Is there a gap in a qubit chain with the moves 010 ↔ 100 and 101 ↔ 110?

Each site of an infinite chain has the states |0⟩, |1⟩, and H = Σhᵢ, where hᵢ acts on 3 consecutive sites as P₁ + P₂ + 2P₃, with orthogonal projectors on
P₁: 2|010⟩ + |100⟩
P₂: |101⟩ − |110⟩
P₃: |011⟩
Bound Δ, the infimum of the positive spectrum over all finite defects and domain walls between zero-energy states.

All bounds are rounded outwards (lower ones down, upper ones up). The percentage width comes from the printed bounds, as does the percentage after “at least”, which is rounded down.

The moves conserve the count N(1). Up to period 3, the repeating patterns on which no term acts are 0 and 1.

Upper bounds. H maps a finite defect in such patterns only to other shapes and positions of it, and any positive level among these is at least Δ (z is the Bloch phase per step, tried at ±1). A search of hundreds of defects for low levels gave these examples:
- …000 111… cannot move. On it H = 2.
- …000 1 000… only hops, in steps of 1. On it 5H = 5 + 2z + 2z⁻¹. At z = −1 this is 1/5.

On 4 sites, h₁+h₂ splits the strings on which it acts into connected classes:
0010 0100 1000: [[4,2,0], [2,5,2], [0,2,1]]/5, eigenvalues 0, 3/5, 7/5
0011 (and 1 more with this spectrum): 2
0101 0110 1001: [[13,−5,4], [−5,25,0], [4,0,2]]/10, characteristic polynomial 5x³ − 20x² + 18x − 1, eigenvalues 0.0594, 1.25, 2.69
1010 1100: [[13,−1], [−1,7]]/10, characteristic polynomial 10x² − 20x + 9, eigenvalues (10 − √10)/10, (10 + √10)/10
1011 1101 1110: [[5,−1,0], [−1,2,−1], [0,−1,1]]/2, characteristic polynomial 4x³ − 16x² + 15x − 2, eigenvalues 0.159, 1.18, 2.66

On 5 sites, h₁+h₂+h₃ has these lowest classes:
00010 00100 01000 10000: [[4,2,0,0], [2,5,2,0], [0,2,5,2], [0,0,2,1]]/5, characteristic polynomial x(x − 1)(25x² − 50x + 17), eigenvalues 0, (5 − 2√2)/5, 1, (5 + 2√2)/5
00011 (and 2 more with this spectrum): 2
00101 00110 01001 10001: [[13,−5,4,0], [−5,25,0,0], [4,0,10,4], [0,0,4,2]]/10, characteristic polynomial 25x⁴ − 125x³ + 186x² − 83x + 1, eigenvalues 0.0124, 0.805, 1.49, 2.69
01010 01100 10010 10100 11000: [[21,−1,4,0,0], [−1,27,0,0,0], [4,0,10,4,0], [0,0,4,15,−1], [0,0,0,−1,7]]/10, characteristic polynomial 1250x⁵ − 10000x⁴ + 29925x³ − 41300x² + 25963x − 6004, eigenvalues 0.648, 0.733, 1.66, 2.24, …
10101 10110 11001 11010 11100: [[18,−5,−1,0,0], [−5,30,0,−5,0], [−1,0,7,0,0], [0,−5,0,18,−1], [0,0,0,−1,7]]/10, characteristic polynomial (4x² − 10x + 5)(20x³ − 110x² + 165x − 68), eigenvalues 0.689, (5 − √5)/4, 1.48, (5 + √5)/4, …
10111 11011 11101 11110: [[5,−1,0,0], [−1,6,−1,0], [0,−1,2,−1], [0,0,−1,1]]/2, characteristic polynomial 2x⁴ − 14x³ + 31x² − 23x + 3, eigenvalues 0.164, 1.20, 2.25, 3.39

A short certificate, checked exactly, is M = 0.8{h₁,h₂} + 0.2{h₂,h₃} + {h₁,h₃} + ΣᵢΣ_P aᵢ(P) g(P) Pᵢ ≥ 0, where h = Σg(P) P:
projector | g | a₁, a₂, a₃ | g − Σa
P₁ | 1 | 0.32, 0.41, 0.18 | 0.09
P₂ | 1 | 0.55, 0.13, 0.23 | 0.09
P₃ | 2 | 0.01, 1, 0.9 | 0.09
The anticommutators have total weight 1 at each distance up to 2, as in H², and farther terms commute and have products ≥ 0. So the translates of M add up to at most H² − 0.09H, and Δ ≥ 0.09.

Lower bounds. Let εₘ be the least nonzero level of m consecutive terms with open ends. Terms more than 2 apart commute, so their products are ≥ 0, and ‖h‖ ≤ 2. Squaring the block and adding its translates, as Knabe did, then gives Δ ≥ (mεₘ − 2² × 2)/(m − 2), which no length below makes positive. More flexibly, a semidefinite program makes Σᵢⱼhᵢhⱼ/(m − |i − j|) − γΣhᵢ/m + Y⊗1 − 1⊗Y ≥ 0 on the block, where Y acts on the excited states of m − 1 terms, within each class of strings that they connect. Over all translates Y cancels and only distant products are missing, so H² ≥ γH and Δ ≥ γ.
m | largest matrix | εₘ ≥ | in the class of | unknowns in Y | γ | seconds
3 | 5 | 0.0123 | 00101 | 20 | 0.199999 | 0.06
4 | 9 | 0.00290 | 000101 | – | not run | 0.02
5 | 14 | 0.000710 | 0000101 | – | not run | 0.02
6 | 28 | 0.000176 | 00000101 | – | not run | 0.04
7 | 48 | 0.00004 | 000000101 | – | not run | 0.05
8 | 90 | 0.00001 | 0000000101 | – | not run | 0.1
9 | 165 | 0.000002 | 00000000101 | – | not run | 0.2

What mattered at m = 3. Each version of that inequality is limited by a worst block state (uncertified), whose products at distance 0, 1, … add up to about the best γ, in units of its energy. With Y = 0 it has 4, 44, 52% of its energy on successive terms, whereas Y forces equal shares.
version | % of its energy in the leading parts of h | products by distance | γ
Y = 0 | P₂: 52, P₁: 30, P₃: 18 | 1.178, −1.736, ≈0 | none
full | P₁: 100 | 1.000, −0.800, ≈0 | 0.199999

So 0.199999 ≤ Δ ≤ 1/5, a width of under 0.001% of the upper bound. The level ε₉ ≤ 0.000003, with ≈0, ≈0, ≈0, <1, 1, 2, 7, 42, 48% of its energy on successive terms, lies at least 99% below Δ: the ends put it inside the bulk gap.